Euler–Rayleigh sums for a confined well on the half-line

A particle on the half-line is kept in 0 < x < 1, with ψ(0) = 0 and ∂ψ/∂n = −4ψ at x = 1. It has H = p² − λv, with ħ = 1 and v = x(1 − x). Enclose the coupling λ₁ above which it has a negative level. Also bound the next such coupling λ₂ with the same symmetry.

Bounds are rounded outwards (lower ones down, upper ones up). Gaps and percentages come from the rounded numbers as printed.

Writing ψ = xf(x) makes f a radial function in 3 dimensions, with ∇²f = f″ + 2f′/x and weight x². The wall sets f′(1) = −5f(1). The regular solution of −∇²f = λvf is Σ(−λ)ᵏfₖ, with f₀ = 1, and each xⁿ in vfₖ puts xⁿ⁺²/((n + 2)(n + 3)) into fₖ₊₁. With cₖ = fₖ(1) + fₖ′(1)/5, Σ(−λ)ᵏcₖ is entire of order ½ and equals Π(1 − λ/λⱼ). Newton's identities give sₖ = Σλⱼ⁻ᵏ, and sₖ^(−1/k) < λ₁ < sₖ₋₁/sₖ.

Order 1:
  f₁ = x³/12 − x⁴/20
  c₁ = 2/15 − 9/100 = 13/300
  s₁ = c₁ = 13/300
so λ₁ ≥ 23.07.

Order 2:
  f₂ = x⁶/504 − x⁷/420 + x⁸/1440
  c₂ = 11/2520 − 1/175 + 13/7200 = 23/50400
  s₂ = c₁s₁ − 2c₂ = 169/90000 − 23/25200 = 38/39375
so λ₁ ≥ 32.18 and λ₁ ≤ 44.91.

Order 3:
  f₃ = x⁹/45360 − x¹⁰/25200 + 31x¹¹/1330560 − x¹²/224640
  c₃ = 1/16200 − 1/8400 + 31/415800 − 17/1123200 = 109/51891840
  s₃ = c₁s₂ − c₂s₁ + 3c₃ = 247/5906250 − 299/15120000 + 109/17297280 = 18241/643500000
so λ₁ ≥ 32.796 and λ₁ ≤ 34.046.

So 32.796 ≤ λ₁ ≤ 34.046, a gap of 3.8% of λ₁ itself. Numerically (uncertified) λ₁ ≈ 32.8724. On the same scale the lower bounds 23.070, 32.180 and 32.796 miss it by 30%, 2.1% and 0.23%, and the upper bounds 44.910 and 34.046 by 37% and 3.6%.

Removing the first term from s₂, which works best, gives λ₂ ≥ (38/39375 − 1/34.046²)^(−1/2) ≥ 98.8, against about 176.8 (uncertified).